Making a bootstrap see the offset charge of a Cooper-pair box with Josephson energy −8 cos φ − 0.25 cos 4φ

An island has H = 4(n − g)² + V in units of e²/2C, with V = −8 cos φ − 0.25 cos 4φ and offset charge g = 0.25. The phase has period 2π, and n = −i d/dφ counts Cooper pairs, with no cut-off. Bound the ground energy E₀.

Bounds, including those on ε and the shift, are rounded outwards (lower ones down, upper ones up). Gaps and percentages come from the printed numbers.

The charging energy is 4n² − 2n + 0.25. With u = exp(iφ), n − g has the same commutators as n, so squares alone can't prove more than the ground energy at g = 0. But charges are integers, which makes P = n(n − 1) nonnegative.

The bound that ignores the offset is min ε, where ε is the local energy of any exp F at g = 0. Take
  F = 0.9 cos φ
  ∂F = −0.9 sin φ
  ε = −1.62 − 4.4 cos φ + 1.62 cos 2φ − 0.25 cos 4φ
A sum of squares proves ε ≥ −4.66, so E₀ ≥ −4.66. On the charge states −1, 0, 1, 2,
  H = [6.25, −4, 0, 0; −4, 0.25, −4, 0; 0, −4, 2.25, −4; 0, 0, −4, 12.25],
and the vector (0.38, 1, 0.73, 0.18) gives E₀ ≤ −4.201.

Level L imposes ⟨O†O⟩ ≥ 0 on products of up to L of V's exponentials, or up to L − 1 and one charge, and ⟨O†PO⟩ ≥ 0 on products of up to L − 1. The duals are checked exactly. The gap is the distance to the best upper bound, relative to the shift E₀(g) − E₀(0) ≈ 0.0106.

L | free moments | lower bound without P | with P | gap | seconds
1 | 10 | −4.784 | −4.784 | 48 | 0.02
2 | 32 | −4.286 | −4.286 | 1.1 | 0.04
3 | 56 | −4.284897 | −4.274332 | 0.0010 | 0.2
4 | 80 | −4.284895227 | −4.274320891 | 1.9×10⁻⁷ | 0.8

A trial state with |n| ≤ 30 gives E₀ ≤ −4.274320889. At g = 0, the last bound without P and a similar trial state put E₀(0) in [−4.284895227, −4.284895225], so the shift lies in [0.010574334, 0.010574338].

kept at level 3 (selected cases) | lower bound | part of the full gain
no P | −4.28490 | 0%
only ⟨P⟩ ≥ 0 | −4.28490 | 0%
⟨O†PO⟩ with up to one exponential | −4.28490 | 0%
everything | −4.27434 | 100%

The last optimum without P has ⟨n⟩ = g and ⟨n(n − 1)⟩ = 0.23, so ⟨P⟩ ≥ 0 by itself doesn't exclude it.

As the offset varies:

g | E₀, from level 3 and a trial state
0.1 | [−4.282907, −4.282884]
0.2 | [−4.277616, −4.277600]
0.3 | [−4.2710337, −4.2710297]
0.4 | [−4.2656811, −4.2656806]
0.5 | [−4.2636297, −4.2636295]